Lattice gas on the layered tetragonal lattice, with V₁, V₂, V₃ and V₄

The infinite layered tetragonal lattice consists of the integer points (x, y, z), with metric R² = 2x² + 2y² + 3z². Each site has an occupation n = 0 or 1, and H = Σ V nᵢnⱼ, counting each pair once, with couplings labelled by symmetry class.

class | R² | example | pairs per site
1 | 2 | (0,0,0) to (1,0,0) | 2
2 | 3 | (0,0,0) to (0,0,1) | 1
3 | 4 | (0,0,0) to (1,1,0) | 2
4 | 5 | (0,0,0) to (1,0,1) | 4

Bound the least energy per site E₀ at each density θ from 0 to 1/2, for (V₁, V₂, V₃, V₄) = (2, 1, 1, 1), (5, −4, 4, 1) and (4, −3, 1, −1).

With spatial averages θ = ⟨n⟩ and P = ⟨nᵢnⱼ⟩, the energy per site is E = 2V₁P₁ + V₂P₂ + 2V₃P₃ + 4V₄P₄. An inequality that holds in every state of a small cluster can be averaged over all the cluster's symmetry images. That makes it a linear constraint on these moments in any configuration, periodic or not. Below, a, b, c, … are the values on a cluster's sites, in order, and brackets give the classes of their pairs. Coexisting domains of two structures attain the chord between their points (θ, E). Kanamori's method proves a chord to be E₀ by writing E minus the chord as a sum of nonnegative terms.

For (2, 1, 1, 1), E = 4P₁ + P₂ + 2P₃ + 4P₄. A search of periodic cells suggests these structures, with moments (θ, P₁, P₂, P₃, P₄):
I: the empty lattice; (0, 0, 0, 0, 0); E = 0
II: particles only at (0,0,0), with periods (1,1,1), (1,−1,1), (−1,1,1) (4-site cell, space group I4/mmm); (1/4, 0, 0, 0, 0); E = 0
III: particles only where x + y ≡ 0 mod 2 (2-site cell, space group P4/mmm); (1/2, 0, 1/2, 1/2, 0); E = 3/2

Chord I–II is exact, as E = 4P₁ + P₂ + 2P₃ + 4P₄ ≥ 0.
On the tetrahedron a (0,0,0), b (1,1,0), c (1,0,1), d (0,1,1) [ab, cd in class 3; ac, ad, bc, bd in 4], the integer N = a+b+c+d has ⟨N⟩ = 4θ and ⟨N²⟩ = 4θ + 4P₃ + 8P₄, so (N−1)(N−2) ≥ 0 gives L₁ = 1 − 4θ + 2P₃ + 4P₄ ≥ 0.
On the rectangle a (0,0,0), b (1,0,0), c (0,0,1), d (1,0,1) [ab, cd in 1; ac, bd in 2; ad, bc in 4], N = a+b+c+d has ⟨N⟩ = 4θ and ⟨N²⟩ = 4θ + 4P₁ + 4P₂ + 4P₄, so (N−1)(N−2) ≥ 0 gives L₂ = 1 − 4θ + 2P₁ + 2P₂ + 2P₄ ≥ 0.
On the square a (0,0,0), b (1,0,0), c (0,1,0), d (1,1,0) [ab, ac, bd, cd in 1; ad, bc in 3], N = a+b+c+d has ⟨N⟩ = 4θ and ⟨N²⟩ = 4θ + 8P₁ + 4P₃, so (N−1)(N−2) ≥ 0 gives L₃ = 1 − 4θ + 4P₁ + 2P₃ ≥ 0.
Chord II–III is exact, as E − (6θ − 3/2) = (3/4)L₁ + (1/2)L₂ + (1/4)L₃ + 2P₁ ≥ 0.

So at chemical potential μ the ground state has θ = 1/4 for 0 < μ < 6. A linear program at fixed θ also bounds E₀, starting from the range that the one-site moment leaves each term alone (Fréchet's inequalities). The table gives its bound at the θ of II and III as larger clusters are admitted, and the worst gap there, relative to the 5/4 by which III beats a random arrangement with the same θ, which has E = 11/4.

θ | 1/4 | 1/2 | gap
each term alone (Fréchet) | 0 | 0 | 120%
plus L on ≤ 4 sites | 0 | 3/2 | 0

For (5, −4, 4, 1), E = 10P₁ − 4P₂ + 8P₃ + 4P₄. The candidates are:
I: θ = 0, E = 0
IV: particles only at (0,0,0), with periods (0,0,1), (2,0,0), (0,2,0) (4-site cell, space group P4/mmm); (1/4, 0, 1/4, 0, 0); E = −1
V: particles only where y ≡ 0 mod 2 (2-site cell, space group Pmmm); (1/2, 1/4, 1/2, 0, 1/4); E = 3/2

On (0,0,0), (0,0,1) [in class 2], L₄ = ⟨b(1−a)⟩ = θ − P₂ ≥ 0.
Chord I–IV is exact, as E + 4θ = 4L₄ + 10P₁ + 8P₃ + 4P₄ ≥ 0.
Chord IV–V is exact, as E − (10θ − 7/2) = L₁ + (5/2)L₃ + 4L₄ + P₃ ≥ 0.
So θ = 1/4 for −4 < μ < 10. At θ = 1/2 the linear program's bound, with Fréchet's inequalities always kept, drops from 3/2 to 1/2 without L₁ and −1 without L₃. No other single L matters there.

For (4, −3, 1, −1), E = 8P₁ − 3P₂ + 2P₃ − 4P₄. The candidates are:
I: θ = 0, E = 0
IV: θ = 1/4, E = −3/4
VI: particles only where x + y + z ≡ 0 mod 2 (2-site cell, space group I4/mmm); (1/2, 0, 0, 1/2, 1/2); E = −1

On the tetrahedron a (0,0,0), b (1,0,0), c (0,1,0), d (0,0,1) [ab, ac in 1; ad in 2; bc in 3; bd, cd in 4], N = a+b+c−d has ⟨N⟩ = 2θ and ⟨N²⟩ = 4θ + 4P₁ − 2P₂ + 2P₃ − 4P₄, so N(N−1) ≥ 0 gives L₅ = θ + 2P₁ − P₂ + P₃ − 2P₄ ≥ 0.
Chord I–IV is exact, as E + 3θ = L₄ + 2L₅ + 4P₁ ≥ 0.
On (0,0,0), (1,0,0), (0,0,1) [ab in 1; ac in 2; bc in 4], (a+b−c)(a+b−c−1) ≥ 0 gives L₆ = θ + P₁ − P₂ − P₄ ≥ 0.
Chord IV–VI is exact, as E − (−θ − 1/2) = (1/2)L₃ + L₅ + 2L₆ + 2P₁ ≥ 0.
So θ = 1/4 for −3 < μ < −1. At θ = 1/2 the linear program's bound drops from −1 to −4/3 without L₃ and −3/2 without L₆. No other single L matters there.

The searches whose results were kept took 0.02 s, with candidate clusters and inequalities already listed.